A particle in a polyiamond of 46 triangles

·· ·· ·· ·· ·· ·· ·· ·· ▲A ·· ·· ·· ··
·· ·· ·· ▲B ▼C ▲D ▼E ▲F ▼G ▲H ·· ·· ··
·· ▼I ▲J ▼K ▲L ▼M ▲N ▼O ▲P ▼Q ▲R ▼S ▲T
·· ▲U ▼V ▲W ▼X ▲Y ▼Z ▲a ▼b ▲c ▼d ▲e ▼f
▲g ▼h ▲i ▼j ▲k ▼l ▲m ▼n ▲o ▼p ▲q ·· ··
·· ·· ▼r ·· ·· ·· ▼s ·· ▼t ·· ·· ·· ··

These equilateral triangles of side 1 are joined along their common edges. Bound the lowest eigenvalue λ₁ of the continuum −∇² with hard walls. Then enclose the next levels.

Bounds are rounded outwards (lower ones down, upper ones up), and the tabulated levels μ are rounded down. Gaps and ratios come from the printed bounds.

The area is 23√3/2, so Faber–Krahn gives λ₁ ≥ 0.9121. Along the three lattice directions, chord lengths ℓ are at most (6, 5, 5) in M, N and Z; (6, 5, 4) in L, O, X, Y, a, l, n and o; (5, 5, 4) in D. Each chord costs at least π²/ℓ², |∇ψ|² is 2/3 of the three squared derivatives' sum, and no triangle, listed or not, has a smaller Σ1/ℓ² than the first, so λ₁ ≥ (2π²/3)(1/36 + 1/25 + 1/25) ≥ 0.7091.

Crouzeix–Raviart functions are linear on each triangle and match only at edge midpoints. Their lowest level μ obeys μu = 16u − 4s, where s sums u over the other edges of an edge's two triangles. By Collatz–Wielandt, the largest s/u for any positive u on the 57 inner edges bounds μ from below:

edge | u | s | s/u ≤
AG | 18 | 40 + 26 = 66 | 3.667
BC | 17 | 32 + 31 = 63 | 3.706
BK | 32 | 17 + 41 + 61 = 119 | 3.719
CD | 31 | 17 + 35 + 62 = 114 | 3.678
DE | 35 | 31 + 62 + 38 = 131 | 3.743
DM | 62 | 31 + 35 + 77 + 87 = 230 | 3.710
EF | 38 | 35 + 40 + 67 = 142 | 3.737
FG | 40 | 18 + 38 + 67 + 26 = 149 | 3.725
FO | 67 | 38 + 40 + 89 + 82 = 249 | 3.717
GH | 26 | 18 + 40 + 38 = 96 | 3.693
HQ | 38 | 26 + 67 + 46 = 139 | 3.658
IJ | 21 | 41 + 37 = 78 | 3.715
JK | 41 | 32 + 21 + 37 + 61 = 151 | 3.683
JV | 37 | 21 + 41 + 27 + 49 = 138 | 3.730
KL | 61 | 32 + 41 + 77 + 79 = 229 | 3.755
LM | 77 | 62 + 61 + 79 + 87 = 289 | 3.754
LX | 79 | 61 + 77 + 70 + 85 = 293 | 3.709
MN | 87 | 62 + 77 + 89 + 98 = 326 | 3.748
NO | 89 | 67 + 87 + 98 + 82 = 334 | 3.753
NZ | 98 | 87 + 89 + 95 + 97 = 368 | 3.756
OP | 82 | 67 + 89 + 67 + 84 = 307 | 3.744
PQ | 67 | 38 + 82 + 84 + 46 = 250 | 3.732
Pb | 84 | 82 + 67 + 90 + 75 = 314 | 3.739
QR | 46 | 38 + 67 + 26 + 41 = 172 | 3.740
RS | 26 | 46 + 41 + 9 = 96 | 3.693
Rd | 41 | 46 + 26 + 53 + 28 = 153 | 3.732
ST | 9 | 26 + 5 = 31 | 3.445
Tf | 5 | 9 + 9 = 18 | 3.600
UV | 27 | 37 + 15 + 49 = 101 | 3.741
Uh | 15 | 27 + 10 + 19 = 56 | 3.734
VW | 49 | 37 + 27 + 70 + 49 = 183 | 3.735
WX | 70 | 79 + 49 + 49 + 85 = 262 | 3.743
Wj | 49 | 49 + 70 + 31 + 34 = 184 | 3.756
XY | 85 | 79 + 70 + 95 + 75 = 319 | 3.753
YZ | 95 | 98 + 85 + 75 + 97 = 355 | 3.737
Yl | 75 | 85 + 95 + 44 + 56 = 280 | 3.734
Za | 97 | 98 + 95 + 90 + 81 = 364 | 3.753
ab | 90 | 84 + 97 + 81 + 75 = 337 | 3.745
an | 81 | 97 + 90 + 60 + 57 = 304 | 3.754
bc | 75 | 84 + 90 + 53 + 53 = 280 | 3.734
cd | 53 | 41 + 75 + 53 + 28 = 197 | 3.717
cp | 53 | 75 + 53 + 44 + 26 = 198 | 3.736
de | 28 | 41 + 53 + 9 = 103 | 3.679
ef | 9 | 5 + 28 = 33 | 3.667
gh | 10 | 15 + 19 = 34 | 3.400
hi | 19 | 15 + 10 + 31 + 14 = 70 | 3.685
ij | 31 | 49 + 19 + 14 + 34 = 116 | 3.742
ir | 14 | 19 + 31 = 50 | 3.572
jk | 34 | 49 + 31 + 44 = 124 | 3.648
kl | 44 | 75 + 34 + 56 = 165 | 3.750
lm | 56 | 75 + 44 + 60 + 31 = 210 | 3.750
mn | 60 | 81 + 56 + 31 + 57 = 225 | 3.750
ms | 31 | 56 + 60 = 116 | 3.742
no | 57 | 81 + 60 + 44 + 27 = 212 | 3.720
op | 44 | 53 + 57 + 27 + 26 = 163 | 3.705
ot | 27 | 57 + 44 = 101 | 3.741
pq | 26 | 53 + 44 = 97 | 3.731

So μ ≥ 16 − 4×184/49 = 48/49, from NZ and Wj. Liu's bound 1/λ₁ ≤ 1/μ + (0.1893h)² allows for what such functions miss on triangles of side h. With h = 1 it gives λ₁ ≥ 0.9463. From above, take a continuous piecewise linear ψ with these values on the lattice with h = 1/2, where dots lie on the wall:

                                     ·
                                   ·   ·
                 ·   ·   ·   ·   ·   2   ·
               ·   4   6   7   7   7   5   ·
     ·   ·   ·   6  10  13  14  13  10   6   ·   ·   ·
       ·   2   7  12  16  18  18  16  12   7   3   1   ·
         ·   6  12  16  19  20  19  15  11   6   3   1   ·
       ·   4   9  14  17  19  18  16  12   7   3   1   ·
     ·   2   6   9  12  14  15  14  11   7   ·   ·   ·
   ·   1   3   5   6   7   9   9   7   5   2   ·
 ·   ·   ·   1   ·   ·   ·   3   ·   2   ·   ·   ·
           ·   ·           ·   ·   ·   ·
             ·               ·       ·

With Σψ² = 7696 and Σψψ′ = 21310 over neighbouring pairs, λ₁ ≤ 32(23088 − 21310)/(23088 + 21310) ≤ 1.282. On finer meshes, the same two methods give:

h | edges | μ | lower | upper | gap/upper | time
1/2 | 252 | 1.147 | 1.135 | 1.272 | 11% | 9 ms
1/4 | 1056 | 1.1816 | 1.178 | 1.227 | 4.0% | 20 ms
1/8 | 4320 | 1.194 | 1.193 | 1.211 | 1.5% | 70 ms
1/16 | 17472 | 1.19895 | 1.1987 | 1.2054 | 0.56% | 1.5 s (also bounding λ₂ to λ₉)

The finest mesh also proves λ₂ ≥ ρ = 2.42. For a normalized trial state u of energy Λ < ρ and a field σ with div σ = −Λu, let η² = ∫|σ − ∇u|². Lehmann–Goerisch gives 1/λ₁ ≤ 1/Λ + ρη²/(Λ²(ρ − Λ)).

degree | triangles | η² | lower | upper Λ | gap/upper | time
2 | 184 | 0.012 | 1.187 | 1.211 | 2.0% | 20 ms
4 | 184 | 0.00285 | 1.1981 | 1.20382 | 0.48% | 40 ms
2 | 368, graded | 0.0017 | 1.2002 | 1.2036 | 0.28% | 30 ms
4 | 552, graded | 1.4×10⁻⁵ | 1.202019 | 1.202047 | 0.0023% | 0.1 s

With λ₆ ≥ 5.92 and five trial states of degree 4, the matrix form of the same bound gives:

level | Liu, h = 1/16 | lower | upper | upper over λ₁'s
2 | 2.425 | 2.43216 | 2.43225 | 2.02
3 | 3.530 | 3.54153 | 3.54173 | 2.95
4 | 4.089 | 4.10203 | 4.10228 | 3.41
5 | 5.103 | 5.11813 | 5.11875 | 4.26